Contact wells on a network of wires

A network has the vertices A, B, C, D, E, wires of lengths AB = 1, BC = 1, CD = 2, AE = 1 and BD = 1, and two infinite leads at A, one infinite lead at B and two infinite leads at D. A continuous ψ on it has the energy ∫ψ′² − Σgᵢψ(i)², with g = (1, 3/2, 1/2, 3, −2) at the vertices. Enclose the lowest energy E₀.

Bounds are rounded outwards (lower ones down, upper ones up). Gaps and percentages come from the rounded numbers as printed.

At fixed values v on the wells, the least ∫(ψ′² + κ²ψ²) is κv·Mv. A stretch of length L adds coth κL to M's diagonal at both ends and −1/sinh κL between them, and a half-line adds 1. So E₀ ≥ −κ² exactly when κM − diag g ≥ 0, and as no off-diagonal entry is positive it is enough that κ(Mv)ᵢ ≥ gᵢvᵢ for one positive v. Rational e^κ makes M rational.

κ = ln 3 gives (coth, 1/sinh) = (5/4, 3/4) for L = 1 and (41/40, 9/40) for L = 2. With v = (1, 1, 1, 1, 1),
  3 ln 3 ≥ 1, as (Mv)₁ = 9/2 − 3/4 − 3/4 = 3
  (5/2) ln 3 ≥ 3/2, as (Mv)₂ = −3/4 + 19/4 − 3/4 − 3/4 = 5/2
  (13/10) ln 3 ≥ 1/2, as (Mv)₃ = −3/4 + 91/40 − 9/40 = 13/10
  (33/10) ln 3 ≥ 3, as (Mv)₄ = −3/4 − 9/40 + 171/40 = 33/10
  (1/2) ln 3 ≥ −2, as (Mv)₅ = −3/4 + 5/4 = 1/2
so E₀ ≥ −ln²3 > −1.207.

κ = ln(9/4) gives (coth, 1/sinh) = (97/65, 72/65) for L = 1 and (6817/6305, 2592/6305) for L = 2. With v = (2, 4, 4, 7, 1),
  (288/65) ln(9/4) ≥ 2, as (Mv)₁ = 648/65 − 288/65 − 72/65 = 288/65
  (488/65) ln(9/4) ≥ 6, as (Mv)₂ = −144/65 + 1424/65 − 288/65 − 504/65 = 488/65
  (1448/485) ln(9/4) ≥ 2, as (Mv)₃ = −288/65 + 64904/6305 − 18144/6305 = 1448/485
  (163548/6305) ln(9/4) ≥ 21, as (Mv)₄ = −288/65 − 10368/6305 + 201852/6305 = 163548/6305
  −(47/65) ln(9/4) ≥ −2, as (Mv)₅ = −144/65 + 97/65 = −47/65
so E₀ ≥ −ln²(9/4) > −0.658.

κ = ln(11/5) gives (coth, 1/sinh) = (73/48, 55/48) for L = 1 and (7633/7008, 3025/7008) for L = 2. Then v = (1, 3, 3, 5, 0) has Mv = (77/48, 51/8, 7829/3504, 21395/1168, −55/48), and κv·Mv = (77/48 + 153/8 + 7829/1168 + 106975/1168) ln(11/5) < 1 + 27/2 + 9/2 + 75 = Σgv². So E₀ ≤ −ln²(11/5) < −0.621.

So −0.658 ≤ E₀ ≤ −0.621, a gap of 5.9% of |E₀|. Numerically (uncertified) E₀ ≈ −0.6300. On the same scale the lower bounds −1.207 and −0.658 miss it by 92% and 4.4%, and the upper by 1.4%.